Which solvable potential comes closest to a power plus a logarithm?

In the continuum in three dimensions, H = −∇² + V(r) (ħ = 1, mass ½), with V(r) = r + 15 ln r. With n radial nodes, bound the levels (n = 0, ℓ = 0), (n = 0, ℓ = 1), (n = 1, ℓ = 1) and (n = 2, ℓ = 0) by pointwise comparison with solvable potentials. Errors, in brackets, are relative to the kinetic energy.

Bounds are rounded outwards (lower ones down, upper ones up). Errors and the gap come from the printed numbers.

Let U be V plus the centrifugal term. If U − W ≥ c everywhere, min–max puts each level above c plus W's level, and U − W ≤ c puts it below. Each c is proved in interval arithmetic, for rounded parameters. Only some of the forms tried are listed. On each side the last is the best, leaving aside any that barely improves on a simpler one. Errors are measured from the middle of the node count's interval.

For n = 0, ℓ = 0, U = r + 15 ln r, and a validated node count gives −4.143 < E < −4.142, with a kinetic energy near 7.75.
- The Coulomb form, W = s(s − 1)/r² − b/r, has the level −b²/(2n + 2s)². With s = 1 and b = 5.54: W = −5.54/r and U − W ≥ 0.424, tightest at r ≈ 0.36. Adding −(5.54/2)² ≈ −7.673 gives E ≥ −7.25 (40%).
- The Pöschl–Teller form, W = α²s(s − 1)/sinh²(αr) − α²b(b + 1) sech²(αr), has the level −α²(b − s − 2n)² if b > s + 2n. With α = 2.1, s = 0.86 and b = 1.97: W = −0.530964/sinh²(2.1r) − 25.802469 sech²(2.1r) and U − W ≥ 0.25, tightest at r ≈ 0.15 and 0.61. Adding −(2.1·1.11)² ≈ −5.434 gives E ≥ −5.19 (14%).
- From below, the search found no gain from moving s away from 1 in the Coulomb form.
- The oscillator form, W = s(s − 1)/r² + b²r², has the level b(4n + 2s + 1). With s = 1 and b = 5.13: W = 26.3169r² and U − W ≤ −16.376, tightest at r ≈ 0.54. Adding 5.13·3 ≈ 15.390 gives E ≤ −0.98 (41%).
- The trigonometric Rosen–Morse form, W = s(s − 1)α²/sin²(αr) − bα cot(αr), has the level −b²/(2n + 2s)² + α²(n + s)² inside a wall at π/α. With α = 1.9, s = 1.27 and b = 6.28: W = 1.237869/sin²(1.9r) − 11.932 cot(1.9r) and U − W ≤ −3.028, tightest at r ≈ 0.18 and 0.68. Adding 2.413² − (6.28/2.54)² ≈ −0.290 gives E ≤ −3.31 (11%).
- From above, the search found no gain from moving s away from 1 in the oscillator form.
The gap is 24%. This is how far the two best curves lie from U:
r | 0.12 | 0.25 | 0.46 | 0.75 | 1.1
probability inside r | 2% | 14% | 49% | 85% | 98%
Pöschl–Teller, below | 0.48 | 0.78 | 0.39 | 0.35 | 3.30
trigonometric Rosen–Morse, above | 1.46 | 0.23 | 0.28 | 0.05 | 2.90

For n = 0, ℓ = 1, U = r + 15 ln r + 2/r², and a validated node count gives 5.166 < E < 5.167, with a kinetic energy near 7.92.
- Coulomb, with s = 2 and b = 11.2: W = 2/r² − 11.2/r and U − W ≥ 11.347, tightest at r ≈ 0.71. Adding −(11.2/4)² ≈ −7.840 gives E ≥ 3.50 (21%).
- Pöschl–Teller, with α = 1, s = 1.7 and b = 4.33: W = 1.19/sinh²(r) − 23.0789 sech²(r) and U − W ≥ 11.805, tightest at r ≈ 0.43 and 1.1. Adding −(1·2.63)² ≈ −6.917 gives E ≥ 4.88 (3.6%).
- Oscillator, with s = 2 and b = 3.15: W = 2/r² + 9.9225r² and U − W ≤ −8.717, tightest at r ≈ 0.90. Adding 3.15·5 ≈ 15.750 gives E ≤ 7.04 (24%).
- Trigonometric Rosen–Morse, with α = 1, s = 2.45 and b = 12.9: W = 3.5525/sin²(r) − 12.9 cot(r) and U − W ≤ 6.278, tightest at r ≈ 0.45 and 1.1. Adding 2.45² − (12.9/4.9)² ≈ −0.928 gives E ≤ 5.35 (2.3%).

For n = 1, ℓ = 1, U = r + 15 ln r + 2/r², and a validated node count gives 13.434 < E < 13.435, with a kinetic energy near 8.22.
- Coulomb, with s = 2 and b = 17: W = 2/r² − 17/r and U − W ≥ 17.971, tightest at r ≈ 1.1. Adding −(17/6)² ≈ −8.028 gives E ≥ 9.94 (43%).
- Pöschl–Teller, with α = 0.74, s = 1.65 and b = 6.58: W = 0.587301/sinh²(0.74r) − 27.31231664 sech²(0.74r) and U − W ≥ 17.681, tightest at r ≈ 0.41 and 1.7. Adding −(0.74·2.93)² ≈ −4.7011 gives E ≥ 12.97 (5.7%).
- Oscillator, with s = 2 and b = 1.83: W = 2/r² + 3.3489r² and U − W ≤ 0.082, tightest at r ≈ 1.6. Adding 1.83·9 ≈ 16.470 gives E ≤ 16.56 (38%).
- Trigonometric Rosen–Morse, with α = 0.74, s = 2.64 and b = 16.6: W = 2.37088896/sin²(0.74r) − 12.284 cot(0.74r) and U − W ≤ 11.715, tightest at r ≈ 0.46 and 1.8. Adding 2.6936² − (16.6/7.28)² ≈ 2.056 gives E ≤ 13.78 (4.2%).

For n = 2, ℓ = 0, U = r + 15 ln r, and a validated node count gives 15.783 < E < 15.784, with a kinetic energy near 8.35.
- Coulomb, with s = 1 and b = 17: W = −17/r and U − W ≥ 17.971, tightest at r ≈ 1.1. Adding −(17/6)² ≈ −8.028 gives E ≥ 9.94 (70%).
- Pöschl–Teller, with α = 0.87, s = 0.78 and b = 6.62: W = −0.12988404/sinh²(0.87r) − 38.18136636 sech²(0.87r) and U − W ≥ 16.747, tightest at r ≈ 0.16 and 1.8. Adding −(0.87·1.84)² ≈ −2.563 gives E ≥ 14.18 (19%).
- Oscillator, with s = 1 and b = 1.53: W = 2.3409r² and U − W ≤ 3.078, tightest at r ≈ 1.9. Adding 1.53·11 ≈ 16.830 gives E ≤ 19.91 (49%).
- Trigonometric Rosen–Morse, with α = 0.79, s = 1.7 and b = 13: W = 0.742679/sin²(0.79r) − 10.27 cot(0.79r) and U − W ≤ 11.575, tightest at r ≈ 0.26 and 2.1. Adding 2.923² − (13/7.4)² ≈ 5.458 gives E ≤ 17.04 (15%).

By these comparisons, the step from (n = 1, ℓ = 1) up to (n = 2, ℓ = 0) is between 0.4 and 4.1, which proves their order.